A contact force in a linear-plus-quartic potential

(a) A particle on the line has H = −d²/dx² − (1/2)δ(x) + V with V = x⁴/4 − |x|/4 (ħ²/2m = 1). Enclose its lowest energy E₀.
(b) As in (a), with V = x⁴/4 − |x|/2.

Bounds are rounded outwards (lower ones down, upper ones up). Gaps and percentages come from the rounded numbers as printed.

(a) The ground state is even, so work on x > 0. The energy is ∫(ψ′² + Vψ²) − (1/4)ψ(0)². Completing the square with any W gives ∫((ψ′ + Wψ)² + Uψ²), with U = V + W′ − W², plus a boundary term. The boundary term is (W(0) − 1/4)ψ(0)², so W(0) = 1/4 gives E₀ ≥ inf U.

For W = 1/4, U = x⁴/4 − x/4 − 1/16, and
  U + 1/5 = x⁴/4 − x/4 + 11/80 = x(x − 1/2)²(x/4 + 1/4) + (3/16)(x − 5/6)² + 7/960 ≥ 0
so E₀ ≥ −1/5 = −0.2.

With W = 1/4 + ax, inf U is largest near a = 0.367. For W = 1/4 + x/2, U = x⁴/4 − x/4 + 1/2 − (x²/4 + x/4 + 1/16), and
  U + 1/16 = x⁴/4 − x²/4 − x/2 + 1/2 = (x − 1)²(x²/4 + x/2 + 1/2) ≥ 0
so E₀ ≥ −1/16 > −0.063.

With W = 1/4 + ax + bx², inf U is largest near a = 0.263 and b = 0.304. For W = 1/4 + 4x/15 + 3x²/10, U = x⁴/4 − x/4 + 3x/5 + 4/15 − (9x⁴/100 + 4x³/25 + 199x²/900 + 2x/15 + 1/16), and
  U − 73/384 = (x − 9/8)²(4x²/25 + x/5 + 13/2160) + (11/540)(x − 9/16)² ≥ 0
so E₀ ≥ 73/384 > 0.190.

Upper bound. In this form of the energy a trial state needs no condition at 0. Take ψ = (1 + 5x/3)φ with φ = e^(−5x/3), so that ψ′/φ = −25x/9. Averaging over the normalized φ², ⟨xⁿ⁺¹⟩/⟨xⁿ⟩ = 3(n + 1)/10, so ⟨x⟩ = 3/10, ⟨x²⟩ = 9/50, ⟨x³⟩ = 81/500, ⟨x⁴⟩ = 243/1250, ⟨x⁵⟩ = 729/2500 and ⟨x⁶⟩ = 6561/12500. Then
  norm = ⟨25x²/9 + 10x/3 + 1⟩ = 1/2 + 1 + 1 = 5/2
  kinetic = ⟨625x²/81⟩ = 25/18
  potential = ⟨25x⁶/36 + 5x⁵/6 + x⁴/4 − 25x³/36 − 5x²/6 − x/4⟩ = 729/2000 + 243/1000 + 243/5000 − 9/80 − 3/20 − 3/40 = 1593/5000
Also ψ(0)²/∫φ² = 10/3, so E₀ ≤ (25/18 + 1593/5000 − 5/6)/(5/2) < 0.350.

Take ψ = (1 + 2x + 15x²/4)φ with φ = e^(−5x/2), so that ψ′/φ = −75x²/8 + 5x/2 − 1/2. Averaging over the normalized φ², ⟨xⁿ⁺¹⟩/⟨xⁿ⟩ = (n + 1)/5, so ⟨x⟩ = 1/5, ⟨x²⟩ = 2/25, ⟨x³⟩ = 6/125, ⟨x⁴⟩ = 24/625, ⟨x⁵⟩ = 24/625, ⟨x⁶⟩ = 144/3125, ⟨x⁷⟩ = 1008/15625 and ⟨x⁸⟩ = 8064/78125. Then
  norm = ⟨225x⁴/16 + 15x³ + 23x²/2 + 4x + 1⟩ = 27/50 + 18/25 + 23/25 + 4/5 + 1 = 199/50
  kinetic = ⟨5625x⁴/64 − 375x³/8 + 125x²/8 − 5x/2 + 1/4⟩ = 27/8 − 9/4 + 5/4 − 1/2 + 1/4 = 17/8
  potential = ⟨225x⁸/64 + 15x⁷/4 + 23x⁶/8 − 161x⁵/64 − 7x⁴/2 − 23x³/8 − x² − x/4⟩ = 1134/3125 + 756/3125 + 414/3125 − 483/5000 − 84/625 − 69/500 − 2/25 − 1/20 = 5957/25000
Also ψ(0)²/∫φ² = 5, so E₀ ≤ (17/8 + 5957/25000 − 5/4)/(199/50) = 6958/24875 < 0.280.

So 0.190 ≤ E₀ ≤ 0.280, a gap of 21% of the height above the sum of min V and the bare contact level (0.428). Numerically (uncertified) E₀ ≈ 0.2473. On the same scale the lower bounds −0.200, −0.063 and 0.190 miss it by 105%, 73% and 13%, and the upper bounds 0.350 and 0.280 by 24% and 7.6%.

(b) The boundary term is (W(0) − 1/4)ψ(0)², so W(0) = 1/4 gives E₀ ≥ inf U.

For W = 1/4, U = x⁴/4 − x/2 − 1/16, and
  U + 29/80 = x⁴/4 − x/2 + 3/10 = (1/4)(x² − 5/8)² + (5/16)(x − 4/5)² + 3/1280 ≥ 0
so E₀ ≥ −29/80 > −0.363.

With W = 1/4 + ax + bx², inf U is largest near a = 0.123 and b = 0.378. For W = 1/4 + 19x/160 + 3x²/8, U = x⁴/4 − x/2 + 3x/4 + 19/160 − (9x⁴/64 + 57x³/640 + 5161x²/25600 + 19x/320 + 1/16), and
  U − 9/160 = (7/64)x²(x − 1)² + (83/640)x(x − 6/5)² + 7x²/25600 + 31x/8000 ≥ 0
so E₀ ≥ 9/160 > 0.056.

Upper bound. Take ψ = (1 + 3x/2)φ with φ = e^(−3x/2), so that ψ′/φ = −9x/4. Averaging over the normalized φ², ⟨xⁿ⁺¹⟩/⟨xⁿ⟩ = (n + 1)/3, so ⟨x⟩ = 1/3, ⟨x²⟩ = 2/9, ⟨x³⟩ = 2/9, ⟨x⁴⟩ = 8/27, ⟨x⁵⟩ = 40/81 and ⟨x⁶⟩ = 80/81. Then
  norm = ⟨9x²/4 + 3x + 1⟩ = 1/2 + 1 + 1 = 5/2
  kinetic = ⟨81x²/16⟩ = 9/8
  potential = ⟨9x⁶/16 + 3x⁵/4 + x⁴/4 − 9x³/8 − 3x²/2 − x/2⟩ = 5/9 + 10/27 + 2/27 − 1/4 − 1/3 − 1/6 = 1/4
Also ψ(0)²/∫φ² = 3, so E₀ ≤ (9/8 + 1/4 − 3/4)/(5/2) = 1/4 = 0.25.

Take ψ = (1 + 2x + 4x²)φ with φ = e^(−5x/2), so that ψ′/φ = −10x² + 3x − 1/2. Averaging over the normalized φ², ⟨xⁿ⁺¹⟩/⟨xⁿ⟩ = (n + 1)/5, so ⟨x⟩ = 1/5, ⟨x²⟩ = 2/25, ⟨x³⟩ = 6/125, ⟨x⁴⟩ = 24/625, ⟨x⁵⟩ = 24/625, ⟨x⁶⟩ = 144/3125, ⟨x⁷⟩ = 1008/15625 and ⟨x⁸⟩ = 8064/78125. Then
  norm = ⟨16x⁴ + 16x³ + 12x² + 4x + 1⟩ = 384/625 + 96/125 + 24/25 + 4/5 + 1 = 2589/625
  kinetic = ⟨100x⁴ − 60x³ + 19x² − 3x + 1/4⟩ = 96/25 − 72/25 + 38/25 − 3/5 + 1/4 = 213/100
  potential = ⟨4x⁸ + 4x⁷ + 3x⁶ − 7x⁵ − 31x⁴/4 − 6x³ − 2x² − x/2⟩ = 32256/78125 + 4032/15625 + 432/3125 − 168/625 − 186/625 − 36/125 − 4/25 − 1/10 = −47693/156250
Also ψ(0)²/∫φ² = 5, so E₀ ≤ (213/100 − 47693/156250 − 5/4)/(2589/625) < 0.139.

So 0.056 ≤ E₀ ≤ 0.139, a gap of 18% of the height above the sum of min V and the bare contact level (0.459). Numerically (uncertified) E₀ ≈ 0.0984. On the same scale the lower bounds −0.363 and 0.056 miss it by 101% and 9.2%, and the upper bounds 0.250 and 0.139 by 33% and 8.8%.